Casimir inequalities for a spin-(½, 1, 1) Heisenberg strip with three sites, one square and one pendant spin per cell

Each cell n ∈ ℤ has spins aₙ, bₙ and cₙ of lengths ½, 1 and 1 (ħ = 1), and

H = Σₙ [aₙ·bₙ + aₙ·cₙ + cₙ·aₙ₊₂ + aₙ·aₙ₊₁].

Bound the ground-state energy per cell, e, in exact rationals by adding angular momenta.

Bounds and percentage ranges are rounded outwards (lower ends down, upper ends up), but a fraction's decimal after ≈ is rounded to the nearest. The gap and percentages come from the printed bounds.

Averaged over n, let x = ⟨aₙ·bₙ⟩, y = ⟨aₙ·cₙ + cₙ·aₙ₊₂⟩/2 and z = ⟨aₙ·aₙ₊₁⟩, so that e = x + 2y + z. A block here is two groups of spins, with one coupling inside each and one between them. The pairs in a group of total length A add up to [A(A + 1) − Σs(s + 1)]/2, and groups of lengths A ≥ B have a scalar product in [−B(A + 1), AB]. A block's lowest level, averaged over its images under the lattice's symmetries, is a linear inequality on the means, and a linear program combines these.

Single bonds give x ≥ −1, y ≥ −1 and z ≥ −3/4, so e ≥ −1 − 2 − 3/4 = −15/4 = −3.75.

Blocks of three spins:
- a₁·(b₁ + a₂) ≥ −½×(3/2 + 1), so x + z ≥ −5/4 (the last optimum had −7/4).
- a₃·(c₁ + c₃) ≥ −½×(2 + 1), so y ≥ −3/4 (was −1).
Then e = (x + z) + 2y ≥ −5/4 − 3/2 = −11/4 = −2.75. An optimal point is x = −3/4, y = −3/4, z = −1/2.

Blocks of four spins:
- a₃·(c₁ + b₃ + c₃) ≥ −½×(3 + 1), so x + 2y ≥ −2 (was −9/4).
- a₂·(a₁ + b₂ + a₃) ≥ −½×(2 + 1), so x + 2z ≥ −3/2 (was −7/4).
- a₃·(c₁ + a₂ + c₃) ≥ −½×(5/2 + 1), so 2y + z ≥ −7/4 (was −2).
Then e = (2/3)(x + 2y) + (1/3)(x + 2z) + (1/3)(2y + z) ≥ −4/3 − 1/2 − 7/12 = −29/12 ≈ −2.4167. An optimal point is x = −2/3, y = −2/3, z = −5/12.

Blocks of five spins:
- a₃·(c₁ + a₂ + b₃ + c₃) ≥ −½×(7/2 + 1), so x + 2y + z ≥ −9/4 (was −29/12).
Then e = (x + 2y + z) ≥ −9/4 = −2.25. An optimal point is x = −5/8, y = −5/8, z = −3/8. Such blocks of six gain nothing in x, y and z alone.

All two-group blocks of up to six among nine consecutive spins (ordered a₁, b₁, c₁, a₂, …), with 18 unknowns, stay at −9/4.

From above, take products of blocks in which two groups at full length are coupled to their least total spin. The projection theorem gives the moments, and a bond between blocks has their product. Periods of 1, 2 and 3 cells were searched.
- Single spins, repeated every two cells: point a₁, b₂, c₂ up and b₁, c₁, a₂ down. Then x = −1/2, y = −1/2 and z = −1/4, so e ≤ −7/4 = −1.75.
- Pairs: nothing lower was found.
- Up to five spins, repeated every two cells: couple b₁ + c₁ (spin 2) with a₁ to total spin 3/2, pointing up, so that, for example, ⟨a₁·b₁⟩ = −3/4, ⟨bᶻ₁⟩ = 9/10 and ⟨aᶻ₁⟩ = −3/10; likewise b₂ + c₂ with a₂, pointing down. Then x = −3/4, y = (−2×3/4 − 2×27/100)/4 = −51/100 and z = −9/100, so e ≤ −93/50 = −1.86.

Numerically, locally translation-invariant density matrices on 8 spins certify e ≥ −2.215 (1 s for the best cluster tried), and a matrix-product state of bond dimension 32 certifies e ≤ −2.163 (2 s). The gap between the rational bounds −9/4 and −93/50 is 0.390, about 18% of |e| ≈ 2.163. By the numerical bounds, the rational lower bound's own error is 8 to 23% of that gap.

The matrix-product state has x = −0.666, y = −0.630 and z = −0.237 (uncertified).

With coupling J on the z bonds, e = x + 2y + Jz. Other blocks then matter too:
- a₃·(c₁ + a₂ + b₃ + c₃ + a₄) ≥ −½×(4 + 1), so x + 2y + 2z ≥ −5/2.
- a₂·(a₁ + c₂ + a₃) ≥ −½×(2 + 1), so y + 2z ≥ −3/2.

J | optimal x, y, z | e ≥
0 to 2 | −1, −1/2, −1/4 | −2 − (1/4)J
2 to 4 | −1/2, −1/2, −1/2 | −3/2 − (1/2)J